Cutting a 12-site piece of the triangular lattice into fragments: lower bounds in the Hubbard model

The sites, with one orbital each, lie on a triangular grid:

   1
 2   3   4   5
       6   7   8
 9  10  11
  12

The 19 nearest-neighbour bonds are 1–2–3–4–5, 6–7–8, 9–10–11, 1–3, 3–6, 4–6, 4–7, 5–7, 5–8, 6–10, 6–11, 7–11, 9–12 and 10–12. The Hamiltonian is H = −t Σ hᵢⱼ + U Σ nᵢ↑nᵢ↓, where hᵢⱼ = Σσ (c†ᵢσ cⱼσ + h.c.) hops along a bond. Here t = 1 and U = 8, so energies are in units of t.

We bound E₀, the lowest energy of this finite lattice model with eight electrons, using interacting pieces of at most six sites.

Bounds are rounded outwards (lower ones down, upper ones up, after a tiny safety margin that can shift even round values), unless marked “about”. Gaps and percentages come from the printed numbers.

From above, the best determinant found, which breaks spin symmetry with |n↑ − n↓| up to 0.78, gives −9.570 and a Lanczos vector of spin 0 over 245,025 determinants gives E₀ ≤ −12.489, with a hopping energy of −14.8. For a lower bound, put xᵢ = nᵢ − 1 and qᵢ = xᵢ²/2. Since Σxᵢ = −4, the on-site terms equal 8Σqᵢ − 16, and any multiple μ(Σxᵢ + 4) can be subtracted. If H is cut into pieces, E₀ is at least the sum of their lowest eigenvalues, each taken over all electron numbers N and spins S (Anderson's bound).

Start with the bonds. Each term is shared equally among those of the 19 pieces that contain it. Here μ = −4.8, which leaves a constant of 3.2. Like pieces share a row.

piece | how many | N, S | energy ≥
−h₁₂ + 4(q₁ + q₂) + 2.4(x₁ + x₂) | 2 | 1, 1/2 | −1.4001
−h₁₃ + 4q₁ + 2q₃ + 2.4x₁ + 1.2x₃ | 4 | 1, 1/2 | −1.3050
−h₃₄ + 2(q₃ + q₄) + 1.2(x₃ + x₄) | 1 | 2, 0 | −1.2361
−h₃₆ + 2q₃ + 1.6q₆ + 1.2x₃ + 0.96x₆ | 4 | 2, 0 | −1.2987
−h₄₅ + 2q₄ + (8/3)q₅ + 1.2x₄ + 1.6x₅ | 2 | 1, 1/2 | −1.2339
−h₅₇ + (8/3)q₅ + 1.6q₇ + 1.6x₅ + 0.96x₇ | 3 | 2, 0 | −1.2329
−h₅₈ + (8/3)q₅ + 4q₈ + 1.6x₅ + 2.4x₈ | 1 | 1, 1/2 | −1.3356
−h₆₇ + 1.6(q₆ + q₇) + 0.96(x₆ + x₇) | 1 | 2, 0 | −1.3541
−h₇₈ + 1.6q₇ + 4q₈ + 0.96x₇ + 2.4x₈ | 1 | 1, 1/2 | −1.2872

So E₀ ≥ 3.2 − 2×1.4001 − 4×1.3050 − 1.2361 − 4×1.2987 − 2×1.2339 − 3×1.2329 − 1.3356 − 1.3541 − 1.2872 = −21.3945. The pieces' ground states disagree: ⟨q₅⟩ is 0.141 in {5, 7} but 0.258 in {4, 5} (the symmetry-averaged trial state has 0.181). Moving a little of a term to the piece where it contributes the higher energy raises the sum.

The next table tunes the shares, then adds a free-electron piece that spans the whole graph (its minimum is −Σ|one-electron levels|), and then lets overlapping pieces trade terms Sᵢ·Sⱼ, xᵢxⱼ and longer hops that cancel in the sum. Each entry has its own tuned μ. A piece that lies inside a larger one is dropped.

pieces | how many | sites in each | equal | tuned | free piece | trades | gap/hopping energy | seconds
bonds | 19 | 2 | −21.40 | −20.62 | −16.19 | −16.19 | 25% | 1.1
stars (a site and its neighbours) | 5 | 5–6 | −14.26 | −13.04 | −13.04 | −13.00 | 3.5% | 6.7
connected triples | 33 | 3 | −20.04 | −19.07 | −15.98 | −14.97 | 17% | 10
triangles | 8 | 3 | −19.22 | −19.14 | −15.99 | −15.99 | 24% | 1.3
connected sets of four | 60 | 4 | −17.65 | −14.77 | −14.49 | −13.99 | 10% | 64
fused triangles (joined in pairs where they share a bond) | 7 | 3–4 | −16.68 | −15.99 | −15.18 | −14.95 | 17% | 1.3

For the stars, the three steps remove 69%, 0% and 2% of the equal shares' gap. Without the free piece, the tuned bonds, connected triples and triangles do worse than simply dropping U, which gives about −17.94.

Here is a whole certificate on the stars, with the shares from the column “tuned” rounded. Here μ = −3.49, which leaves a constant of −2.04. One piece is left with no terms. A piece's slack is its mean in the trial state less its bound.

piece | copies | N, S | energy ≥ | slack
−(h₁₂ + h₁₃ + h₂₃) − 0.89h₃₄ − 0.61h₃₆ + 0.08h₄₆ + 8(q₁ + q₂) + 7.76q₃ + 1.25q₄ + 0.1q₆ + 3.49(x₁ + x₂) + 3.32x₃ + 0.65x₄ + 0.09x₆ | 1 | 3, 1/2 | −2.764 | 0.115
−0.11h₃₄ − 0.39h₃₆ − 0.53h₄₆ − 0.31h₄₇ − 0.28h₆₇ − 0.34h₆,₁₀ − 0.77h₆,₁₁ − 0.27h₇,₁₁ − 0.1h₁₀,₁₁ + 0.24q₃ + 1.92q₄ + 5.16q₆ + 1.09q₇ + 0.18q₁₀ + 4.16q₁₁ + 0.17x₃ + 0.93x₄ + 2.11x₆ + 0.46x₇ + 0.12x₁₀ + 1.57x₁₁ | 1 | 4, 1 | −1.670 | 0.178
−(h₄₅ + h₅₇ + h₅₈ + h₇₈) − 0.55h₄₆ − 0.69h₄₇ − 0.72h₆₇ − 0.25h₆,₁₁ − 0.73h₇,₁₁ + 4.83q₄ + 8(q₅ + q₈) + 2.48q₆ + 6.91q₇ + 1.77q₁₁ + 1.91x₄ + 3.49(x₅ + x₈) + 1.17x₆ + 3.03x₇ + 0.98x₁₁ | 1 | 4, 1 | −3.806 | 0.169
−0.66h₆,₁₀ + 0.02h₆,₁₁ − (h₉,₁₀ + h₉,₁₂ + h₁₀,₁₂) − 0.9h₁₀,₁₁ + 0.26q₆ + 8(q₉ + q₁₂) + 7.82q₁₀ + 2.07q₁₁ + 0.12x₆ + 3.49(x₉ + x₁₂) + 3.37x₁₀ + 0.94x₁₁ | 1 | 4, 0 | −2.765 | 0.094

So E₀ ≥ −2.04 − 2.764 − 1.670 − 3.806 − 2.765 = −13.045. The slacks add up to 0.556, which is this certificate's gap, and 32% of that lies in the piece on {3, 4, 6, 7, 10, 11}. The best entry in the table of all the cuts gives −13.00 ≤ E₀ ≤ −12.489.